Testing the correlations of five spins 3/2

Let Cᵢⱼ = 4⟨Sᵢ·Sⱼ⟩, with ħ = 1. Does any state have these values?
  (a) C₁₂ = −4.8, C₁₃ = −1.8, C₁₄ = −10.6, C₁₅ = −9.5, C₂₃ = −10.4, C₂₄ = −5.1, C₂₅ = −1.2, C₃₄ = −4.1, C₃₅ = −0.7, C₄₅ = −1.9
  (b) C₁₂ = 2.7, C₁₃ = −11.7, C₁₄ = 2.7, C₁₅ = −2.7, C₂₃ = −2.7, C₂₄ = 1.2, C₂₅ = −11.7, C₃₄ = −2.7, C₃₅ = 1.2, C₄₅ = −2.7
  (c) C₁₂ = −1.6, C₁₃ = 1.7, C₁₄ = −5.2, C₁₅ = −3.9, C₂₃ = −3.6, C₂₄ = −1.9, C₂₅ = −14.7, C₃₄ = −14.7, C₃₅ = −3.4, C₄₅ = −1.6
  (d) C₁₂ = −5.9, C₁₃ = −1.5, C₁₄ = −6.5, C₁₅ = −4.9, C₂₃ = −1, C₂₄ = −0.5, C₂₅ = −0.1, C₃₄ = −10.5, C₃₅ = −3, C₄₅ = −4

(a) Each lies in a pair's range, [−15, 9]. The total spin S of a group fixes Σ Sᵢ·Sⱼ over its pairs at [S(S+1) − Σ s(s+1)]/2, and two groups with largest spins a ≥ b have a scalar product of at least −b(a + 1). So sums of C have floors, which the tables test on each group of sites.

For three sites, the sum over all pairs is at least 4·(3/4 − 3·(15/4))/2, at S = 1/2. The sum from each site in turn to the rest, such as C₁₂ + C₁₃, is at least 4·(−3/2)·4.
sites | all pairs ≥ −21 | each site with the rest ≥ −24
1 2 3 | −17 | −6.6, −15.2, −12.2
1 2 4 | −20.5 | −15.4, −9.9, −15.7
1 2 5 | −15.5 | −14.3, −6, −10.7
1 3 4 | −16.5 | −12.4, −5.9, −14.7
1 3 5 | −12 | −11.3, −2.5, −10.2
1 4 5 | −22 | −20.1, −12.5, −11.4
2 3 4 | −19.6 | −15.5, −14.5, −9.2
2 3 5 | −12.3 | −11.6, −11.1, −1.9
2 4 5 | −8.2 | −6.3, −7, −3.1
3 4 5 | −6.7 | −4.8, −6, −2.6

So no state has them: C₁₄ + C₁₅ + C₄₅ = −10.6 − 9.5 − 1.9 = −22 is 4.8% beyond its floor.

(b) Each lies in a pair's range, [−15, 9].

sites | all pairs ≥ −21 | each site with the rest ≥ −24
1 2 3 | −11.7 | −9, 0, −14.4
1 2 4 | 6.6 | 5.4, 3.9, 3.9
1 2 5 | −11.7 | 0, −9, −14.4
1 3 4 | −11.7 | −9, −14.4, 0
1 3 5 | −13.2 | −14.4, −10.5, −1.5
1 4 5 | −2.7 | 0, 0, −5.4
2 3 4 | −4.2 | −1.5, −5.4, −1.5
2 3 5 | −13.2 | −14.4, −1.5, −10.5
2 4 5 | −13.2 | −10.5, −1.5, −14.4
3 4 5 | −4.2 | −1.5, −5.4, −1.5

For four sites, the sum over all pairs is at least 4·(0 − 4·(15/4))/2, at S = 0. The sum from each site in turn to the rest, such as C₁₂ + C₁₃ + C₁₄, is at least 4·(−3/2)·(11/2). The three ways of splitting them into two pairs give sums such as C₁₃ + C₁₄ + C₂₃ + C₂₄, of at least 4·(−3)·4.
sites | all pairs ≥ −30 | each site with the rest ≥ −33 | two against two ≥ −48
1 2 3 4 | −10.5 | −6.3, 1.2, −17.1, 1.2 | −10.5, 0, −10.5
1 2 3 5 | −24.9 | −11.7, −11.7, −13.2, −13.2 | −28.8, −1.5, −19.5
1 2 4 5 | −10.5 | 2.7, −7.8, 1.2, −17.1 | −10.5, −1.5, −9
1 3 4 5 | −15.9 | −11.7, −13.2, −2.7, −4.2 | −1.5, −19.8, −10.5
2 3 4 5 | −17.4 | −13.2, −4.2, −4.2, −13.2 | −12, −19.8, −3

For five sites, the sum over all pairs is at least 4·(3/4 − 5·(15/4))/2, at S = 1/2. The sum from each site in turn to the rest, such as C₁₂ + C₁₃ + C₁₄ + C₁₅, is at least 4·(−3/2)·7.
sites | all pairs ≥ −36 | each site with the rest ≥ −42
1 2 3 4 5 | −26.4 | −9, −10.5, −15.9, −1.5, −15.9

All pass, which alone proves nothing. They belong to the mixture of 60% (1,3)(2,5)↑₄, 30% ↑₁↑₂↓₃↑₄↓₅ and 10% (2,4)(3,5)↑₁, where (i,j) is a singlet and an arrow a fully polarized spin.

(c) Each lies in a pair's range, [−15, 9].

sites | all pairs ≥ −21 | each site with the rest ≥ −24
1 2 3 | −3.5 | 0.1, −5.2, −1.9
1 2 4 | −8.7 | −6.8, −3.5, −7.1
1 2 5 | −20.2 | −5.5, −16.3, −18.6
1 3 4 | −18.2 | −3.5, −13, −19.9
1 3 5 | −5.6 | −2.2, −1.7, −7.3
1 4 5 | −10.7 | −9.1, −6.8, −5.5
2 3 4 | −20.2 | −5.5, −18.3, −16.6
2 3 5 | −21.7 | −18.3, −7, −18.1
2 4 5 | −18.2 | −16.6, −3.5, −16.3
3 4 5 | −19.7 | −18.1, −16.3, −5

So no state has them: C₂₃ + C₂₅ + C₃₅ = −3.6 − 14.7 − 3.4 = −21.7 is 3.3% beyond its floor.

(d) Each lies in a pair's range, [−15, 9].

sites | all pairs ≥ −21 | each site with the rest ≥ −24
1 2 3 | −8.4 | −7.4, −6.9, −2.5
1 2 4 | −12.9 | −12.4, −6.4, −7
1 2 5 | −10.9 | −10.8, −6, −5
1 3 4 | −18.5 | −8, −12, −17
1 3 5 | −9.4 | −6.4, −4.5, −7.9
1 4 5 | −15.4 | −11.4, −10.5, −8.9
2 3 4 | −12 | −1.5, −11.5, −11
2 3 5 | −4.1 | −1.1, −4, −3.1
2 4 5 | −4.6 | −0.6, −4.5, −4.1
3 4 5 | −17.5 | −13.5, −14.5, −7

For four sites, the sum over all pairs is at least 4·(0 − 4·(15/4))/2, at S = 0. The sum from each site in turn to the rest, such as C₁₂ + C₁₃ + C₁₄, is at least 4·(−3/2)·(11/2). The three ways of splitting them into two pairs give sums such as C₁₃ + C₁₄ + C₂₃ + C₂₄, of at least 4·(−3)·4.
sites | all pairs ≥ −30 | each site with the rest ≥ −33 | two against two ≥ −48
1 2 3 4 | −25.9 | −13.9, −7.4, −13, −17.5 | −9.5, −23.9, −18.4
1 2 3 5 | −16.4 | −12.3, −7, −5.5, −8 | −7.5, −14.8, −10.5
1 2 4 5 | −21.9 | −17.3, −6.5, −11, −9 | −12, −15.3, −16.5
1 3 4 5 | −30.4 | −12.9, −15, −21, −11.9 | −24.9, −20.9, −15
2 3 4 5 | −19.1 | −1.6, −14.5, −15, −7.1 | −14.1, −15.6, −8.5

So no state has them: C₁₃ + C₁₄ + C₁₅ + C₃₄ + C₃₅ + C₄₅ = −1.5 − 6.5 − 4.9 − 10.5 − 3 − 4 = −30.4 is 1.3% beyond its floor.